Grand potential of free fermions on the square lattice at T = 1/2

The infinite square lattice has a site at each integer (r₁,r₂). Bonds join sites that differ by (1,0) or (0,1). Spinless fermions hop with the one-particle matrix h, whose elements are −1 on every bond, at zero chemical potential. With Boltzmann's constant 1, bound W = −T ln 2 − Ω, where Ω is the grand potential per site.

Bounds are rounded outwards (lower ones down, upper ones up), and the gaps between them come from the printed numbers.

Over h's eigenvalues ε, Ω = ⟨ε⟩/2 − T⟨ln 2cosh(ε/2T)⟩. So W is the mean of g(x) = (1/2) ln cosh(√x) over the spectrum of x = h². As a sum of T ln(1 + x/ν²) over Matsubara frequencies ν, g has derivatives of alternating sign. The largest absolute row sum of h is 4, so x ≤ 16.

Summing the squares in a row of hᵏ gives the diagonal of h²ᵏ.
h²: 4×1² = 4; h⁴: 4² + 4×2² + 4×1² = 36; h⁶: 4×9² + 8×3² + 4×1² = 400; h⁸: 36² + 4×24² + 4×16² + 4×6² + 8×4² + 4×1² = 4900.

For k = 0, 1, …, the moments mₖ = ⟨xᵏ⟩ begin 1, 4, 36, 400, 4900, 63504, 853776, 11778624. The means of (16 − x)xᵏ begin 12, 28, 176, 1500, 14896, 162288.

A Gauss, Radau or Lobatto rule replaces the spectrum by a few weighted nodes with the same moments up to order K, fixing none, one or both ends of x's range as nodes. The others are the roots of a polynomial that is orthogonal under the weight which vanishes at those ends. The rule integrates a Hermite interpolant of g, whose remainder has one sign, so rules with a node at 0 give lower bounds and the others upper bounds.
K = 1: Lobatto gives (3/4) g(0) + (1/4) g(16), so W ≥ 0.413.
   Gauss gives g(4), so W ≤ 0.663.
K = 2: Radau gives (5/9) g(0) + (4/9) g(9), so W ≥ 0.513.
   Radau gives (36/41) g(7/3) + (5/41) g(16) ≈ 0.387 + 0.202, so W ≤ 0.589.
K = 3: Lobatto gives (83/176) g(0) + (343/748) g(44/7) + (19/272) g(16) ≈ 0 + 0.4174 + 0.1155, so W ≥ 0.532.
   Gauss, from the roots of 5x² − 64x + 76, gives 0.7364 g((32 − 2√161)/5) + 0.2636 g((32 + 2√161)/5) ≈ 0.204 + 0.355, so W ≤ 0.559.
K = 4: Radau, from the roots of 19x² − 325x + 1025, gives (409/1025) g(0) + 0.43056 g(4.1708) + 0.1704 g(12.93) ≈ 0 + 0.2940 + 0.2474, so W ≥ 0.5414.
   Radau, from the roots of 83x² − 817x + 689, gives 0.6565 g(0.9315) + 0.2974 g(8.912) + (409/8865) g(16) ≈ 0.1338 + 0.3412 + 0.0763, so W ≤ 0.5513.
K = 5: Lobatto, from the roots of 53x² − 736x + 1787, gives 0.3555 g(0) + 0.40696 g(3.1363) + 0.205218 g(10.7505) + 0.03234 g(16) ≈ 0 + 0.22512 + 0.26546 + 0.05348, so W ≥ 0.5440.
   Gauss, from the roots of 409x³ − 8580x² + 42339x − 24076, gives 0.5806 g(0.6522) + 0.2985 g(6.554) + 0.1209 g(13.77) ≈ 0.0859 + 0.2795 + 0.1825, so W ≤ 0.5479.
K = 6: Radau, from the roots of 6019x³ − 151361x² + 1052324x − 1708091, gives 0.31625 g(0) + 0.37786 g(2.334) + 0.21649 g(8.487) + 0.089397 g(14.33) ≈ 0 + 0.1664 + 0.2406 + 0.1382, so W ≥ 0.5452.
   Radau, from the roots of 33033x³ − 583343x² + 2340460x − 1034501, gives 0.53009 g(0.50336) + 0.293607 g(5.20669) + 0.152164 g(11.9494) + 0.024137 g(16) ≈ 0.06176 + 0.23474 + 0.21034 + 0.03991, so W ≤ 0.5468.

Gaps are relative to the last row's midpoint, W ≈ 0.546, and some odd K are skipped.
K | W ≥ | W ≤ | gap/W
6 | 0.5452 | 0.5468 | 0.29%
7 | 0.54563 | 0.54627 | 0.12%
8 | 0.54582 | 0.54609 | 0.049%
10 | 0.545926 | 0.545973 | 0.0086%
12 | 0.5459445 | 0.5459530 | 0.0016%
14 | 0.5459478 | 0.5459495 | 0.00031%
16 | 0.54594845 | 0.54594877 | 5.9×10⁻⁵%
These rules and 20 exact moments took 0.1 s. The high-temperature series begins 1 − 3/2 + 40/9 − 595/36 ≈ −12.58, with growing terms. Over a range of T, K = 8 gives:
T | W ≥ | W ≤
2 | 0.230100 | 0.230101
1 | 0.386906 | 0.386908
1/2 | 0.54582 | 0.54609
1/4 | 0.6589 | 0.6640
1/8 | 0.722 | 0.740

The derivatives of ½√x tanh(√x/2T) and of √x alternate too. At K = 16, the first gives the energy −0.7491055 ≤ ⟨H − μN⟩ ≤ −0.7491015 per site, hence for the entropy s = (⟨H − μN⟩ − Ω)/T, 0.2868330 ≤ s ≤ 0.2868418. The second gives −0.816 ≤ Ω ≤ −0.802 at T = 0.